Free energy of the lattice gas with at most two particles to a bond on the kagome lattice

The infinite kagome lattice has sites A, B and C in each cell (x,y). The bonds are A–B, A–B(−1,0), A–C, A–C(0,−1), B–C, B–C(1,−1) and their translates, where a bare letter means cell 0. Each site holds n = 0 to 2 particles, and cᵢⱼ is 1 if nᵢ + nⱼ > 2 and otherwise 0. The Boltzmann weight has a factor (1 − cᵢⱼ) for each bond and 3^nᵢ for each site. Z sums these weights on a box of N sites with free boundaries. Bound p = lim (ln Z)/N, which is −βf per site.

Bounds are rounded outwards (lower ones down, upper ones up). Gaps and percentages come from the printed numbers.

Give the states 0, 1, 2 independent probabilities (1/4, 3/4, 0) on every site, which breaks no exclusion. By Gibbs–Bogoliubov, p is at least any state's entropy plus its mean log weight, here 0.5623 + (3/4) ln 3, so p ≥ 1.3862.

Order the sites by y, then x, then letter, and write the weight as a product of one factor W per site, which depends on that site and on a few earlier ones, its shield. Summing over the last site turns its W into a number R(shield), and so on backwards, so each site multiplies Z by between min R and max R. Moving a positive factor from some sites in one W to their translates in another leaves p unchanged, and can make R more even. Each site is numbered 0, and its shield 1, 2, … is the first k of its list.
A: B(−1,0), C(0,−1), C(1,−1), C(−1,0), C(2,−1), C(−2,0)
B: A, C(1,−1), C(2,−1), C(−1,0), C(3,−1), C(−2,0)
C: B, A, C(−1,0), C(2,−1), C(−2,0), C(1,−1)
States that break an exclusion within the shield cannot occur, and are left out.

With nothing moved, only the sites that interact with site 0 matter.
A: With the exclusion already obeyed on 1–2, W = (1 − c₀₁)(1 − c₀₂) · 3^n₀, so R(00) = 1 + 3 + 9 = 13, R(01) = R(10) = R(11) = 1 + 3 = 4, R(02) = R(20) = 1.
B: W = (1 − c₀₁)(1 − c₀₂) · 3^n₀, so R(00) = 1 + 3 + 9 = 13, R(01) = R(10) = R(11) = 1 + 3 = 4, and otherwise R = 1.
C: With the exclusion already obeyed on 1–2, W = (1 − c₀₁)(1 − c₀₂) · 3^n₀, so R(00) = 1 + 3 + 9 = 13, R(01) = R(10) = R(11) = 1 + 3 = 4, R(02) = R(20) = 1.
Hence 1 × 1 × 1 ≤ e^(3p) ≤ 13 × 13 × 13, and 0.000 ≤ p ≤ 2.565.

At k = 2, move factors from 1 of A to 0 of B; 2 of A to 0 of C; 1 of B to 0 of A; 2 of B to 0 of C; 2 of C to 0 of A; 1 of C to 0 of B and 1,2 of C to 0,1 of B.
A: With the exclusion already obeyed on 1–2, W = (1 − c₀₁)(1 − c₀₂) · 3^n₀ · (7/5)^(−n₀² + n₁² + n₂²) · (5/6)^(n₀²), so R(00) = 1 + 1.786 + 1.130 = 3.916, R(01) = R(10) = 1.400 + 2.500 = 3.900, R(02) = R(20) = 3.842, R(11) = 1.960 + 3.500 = 5.460.
B: W = (1 − c₀₁)(1 − c₀₂) · 3^n₀ · (5/7)^(−n₀n₁ + 2n₀²) · (6/5)^(n₁² + n₂²), so R(00) = 3.140, R(01) = 3.037, R(02) = R(20) = 2.074, R(10) = 3.771, R(11) = 1.440 + 3.086 = 4.526, R(12) = R(21) = 2.488, R(22) = 4.300.
C: With the exclusion already obeyed on 1–2, W = (1 − c₀₁)(1 − c₀₂) · 3^n₀ · (5/7)^(n₀² + n₁n₂ − n₁² − n₂²) · (5/6)^(n₀²), so R(00) = 1 + 1.786 + 1.130 = 3.916, R(01) = R(10) = R(11) = 1.400 + 2.500 = 3.900, R(02) = R(20) = 3.842.
Hence, rounding outwards, 3.841 × 2.073 × 3.841 ≤ e^(3p) ≤ 5.460 × 4.526 × 3.916, and 1.140 ≤ p ≤ 1.525.

Next, arbitrary moved factors are optimized for each side separately, the lower one by a local search. The upper bound is then the Markov entropy decomposition, which replaces the entropy per site by that of a site given its shield. Gaps are relative to Δ ≈ 1.40, the midpoint of the best bounds.
k | shield states | p ≥ | p ≤ | gap/Δ | time
2 | 21 | 1.392 | 1.413 | 1.5% | 0.2 s
3 | 63 | 1.3956 | 1.3970 | 0.10% | 0.3 s
4 | 177 | 1.39580 | 1.39648 | 0.049% | 0.5 s
5 | 531 | 1.395900 | 1.396000 | 0.0071% | 0.7 s
6 | 1,485 | 1.395920 | 1.395941 | 0.0015% | 4 s

Adding C(1,−1) for A, C(2,−1) for B and C(−1,0) for C at k = 3 divides the gap by 15, while adding C(−1,0) for A, C(−1,0) for B and C(2,−1) for C at k = 4 removes 51% of it. The Bethe approximation, 1.39661, lies 0.048% of Δ above the best upper bound. At k = 5, the upper bound is 2.565 with nothing moved, 1.4440 with one-site factors, 1.396722 with pairs, 1.396019 with triples and 1.396000 with four-site factors, as with all factors.

The local distribution that attains the k = 6 upper bound has, uncertified, ⟨nᵢ⟩ = 0.733, against 0.750 in the product state. With the weight 3^(nᵢ) changed to w^(nᵢ), w = 300/101 gives p ≤ 1.388661 and w = 303/100 gives p ≤ 1.403242. As p is convex in ln w, with slope ⟨nᵢ⟩, chords to p ≥ 1.395920 prove 0.7295 ≤ ⟨nᵢ⟩ ≤ 0.7359, averaged over sites. For the entropy s = p − ⟨nᵢ⟩ ln(3) that means 0.5874 ≤ s ≤ 0.5946, out of ln 3 = 1.099.